Li₂⁵⁺ along a magnetic field of 4.7e9 T

Nuclei of charges 3 and 3 are fixed on the z axis at −0.045 and 0.045, at distances r₁ and r₂ from the electron. In atomic units the nonrelativistic electron has H = ½(p + A)² − 10000 − 3/r₁ − 3/r₂, with A = 10000(−y, x, 0), so B = 20000, and the lowest Landau level is at 0. In the 3D continuum, enclose E, the lowest level with L_z = −2.

Bounds, including those on constants and percentages, are rounded outwards (lower ones down, upper ones up), as are the least and greatest depths. Gaps and percentages come from the printed numbers.

A share 0.012 of p²/2 holds the united charge's level n = 3 at −2/0.012, and lowers the Landau level by 30000(1 − √0.988) ≈ 181, so E ≥ −348.

The Landau level n costs 20000n. Let Vₙ(z) be the attraction's element between levels 0 and n. A unit charge at the origin has V₀ = 100·[(3 − 4ζ² + 4ζ⁴)g + 6ζ − 4ζ³]/8, with ζ = 100·|z| and g = √π exp(ζ²) erfc ζ. That peaks at (3/8)√(10000π) ≤ 66.5, where (Vₙ/V₀)² = 1/12, 3/128 and 5/512 for n = 1, 2, 3, and falls as 1/|z| − 0.00015/|z|³. On n ≥ 1, a computed matrix norm gives 1/r ≤ 0.53n√B, so the attraction uses at most 6·0.53/√20000 ≤ 0.023 of those levels' cost. Completing the square on them puts E between the lowest levels of the 1D wells V₀ (of all the nuclei) and
  W = V₀ + Y/0.977,  Y = Σ Vₙχₙ over all n ≥ 1.
Freezing z gives χₙ = Vₙ/(20000n), and Schur's test allows the smoothed χₙ = (20000n + ½p_z²)⁻¹Vₙ. The table's Y is summed from unrounded Vₙ.
z | axial attraction | V₀ | V₁ | V₂ | frozen Y | smoothed Y
0 | 133 | 125 | 4.40 | 0.36 | 9.7e-4 | 0.0011
0.045 | ∞ | 232 | 57.9 | 31 | 0.20 | 0.17
0.05 | 632 | 217 | 47.3 | 22 | 0.13 | 0.12
0.055 | 330 | 190 | 31.5 | 12 | 0.054 | 0.055
0.065 | 177 | 143 | 12.9 | 2.9 | 0.0086 | 0.010
0.085 | 98.1 | 91.9 | 3.07 | 0.29 | 4.7e-4 | 5.4e-4
0.145 | 45.8 | 45.3 | 0.282 | 0.0051 | 4.0e-6 | 4.1e-6
0.445 | 13.6 | 13.6 | 0.00625 | 7.3e-6 | 2.0e-9 | 2.0e-9

A well of given area binds most as a delta function. With V₀ ≤ min(66.5, 1/distance) per unit charge, V₀'s part above 150 has area at most 12 ln(399/150), and the frozen term adds 0.013, making 11.76 at most. So E ≥ −150 − 11.76²/2 ≥ −220.

The nodes of u″ = −q²u, q² = 2(depth + ε), count the levels below ε. Take ε = −128 with the frozen W's greatest depth in each step, and ε = −98 with V₀'s least. Start from u′(0) = 0, by symmetry, and carry q and u′/u unrounded.
z | greatest | q | final u′/u | least | q | final u′/u
0 to 0.017 | 139 | 4.69 | −0.375 | 124 | 7.21 | −0.888
0.017 to 0.026 | 161 | 8.12 | −0.973 | 138 | 8.94 | −1.62
0.026 to 0.034 | 193 | 11.4 | −2.03 | 160 | 11.1 | −2.65
0.034 to 0.041 | 225 | 13.9 | −3.44 | 192 | 13.7 | −4.05
0.041 to 0.051 | 233 | 14.5 | −5.76 | 211 | 15.0 | −6.59
0.051 to 0.058 | 212 | 13.0 | −7.23 | 173 | 12.2 | −8.02
0.058 to 0.066 | 174 | 9.59 | −8.46 | 138 | 8.94 | −9.25
0.066 to 0.08 | 140 | 4.90 | −9.98 | 100 | 2.00 | −10.7
0.08 to 0.1 | 102 | 7.21i | −11.2 | 72.5 | 7.14i | −12.3
0.1 to 0.13 | 72.8 | 10.5i | −11.8 | 51.6 | 9.63i | −14.9
Beyond 0.13 the depths 51.8 and 0 add a node if u′/u < −12.3 and −14.0. With 0 and 1 nodes in z > 0, −128 ≤ E ≤ −98.

With fine steps, and χ₁ to χ_N smoothed and used in the trial f(z)(|0⟩ + Σχₙ|n⟩):
N | lower | upper | gap/binding | seconds
0 | −113.676 | −113.637 | 0.034% | 0.5
1 | −113.674 | −113.662 | 0.011% | 0.6
3 | −113.6733 | −113.6657 | 0.0067% | 0.6
10 | −113.6733 | −113.6661 | 0.0063% | 0.6
40 | −113.6733 | −113.6661 | 0.0063% | 0.6
Relative gaps use the electron's binding energy at the best upper bound, 113.6661, or about 3090 eV. The adiabatic approximation, which keeps V₀ alone, has its level between −113.6435 and −113.6376. So the fine steps account for a gap of at most 0.0052%, and that approximation misses between 0.019% and 0.032% of the binding. The binding energy is overstated 3.1 times by the shared kinetic energy and 1.94 times by the delta-well inequality.

The adiabatic state has ⟨V₀⟩ ≈ 139 and √⟨z²⟩ ≈ 0.0724 (uncertified), and rms distance from the axis √(6/20000) ≈ 0.0173.

At spacing R the nuclei repel with 9/R:
R | E from | to | total from | to
0.0225 | −139.341 | −139.330 | 260.659 | 260.670
0.045 | −131.344 | −131.335 | 68.656 | 68.665
0.0675 | −122.267 | −122.259 | 11.066 | 11.075
0.09 | −113.674 | −113.666 | −13.674 | −13.666
0.135 | −99.455 | −99.447 | −32.789 | −32.780
0.18 | −88.966 | −88.960 | −38.966 | −38.960
0.36 | −68.351 | −68.345 | −43.351 | −43.345
These points don't bracket a minimum. A lone Li²⁺ with L_z = −2 has its lowest level between −55.474 and −55.469, below every total here.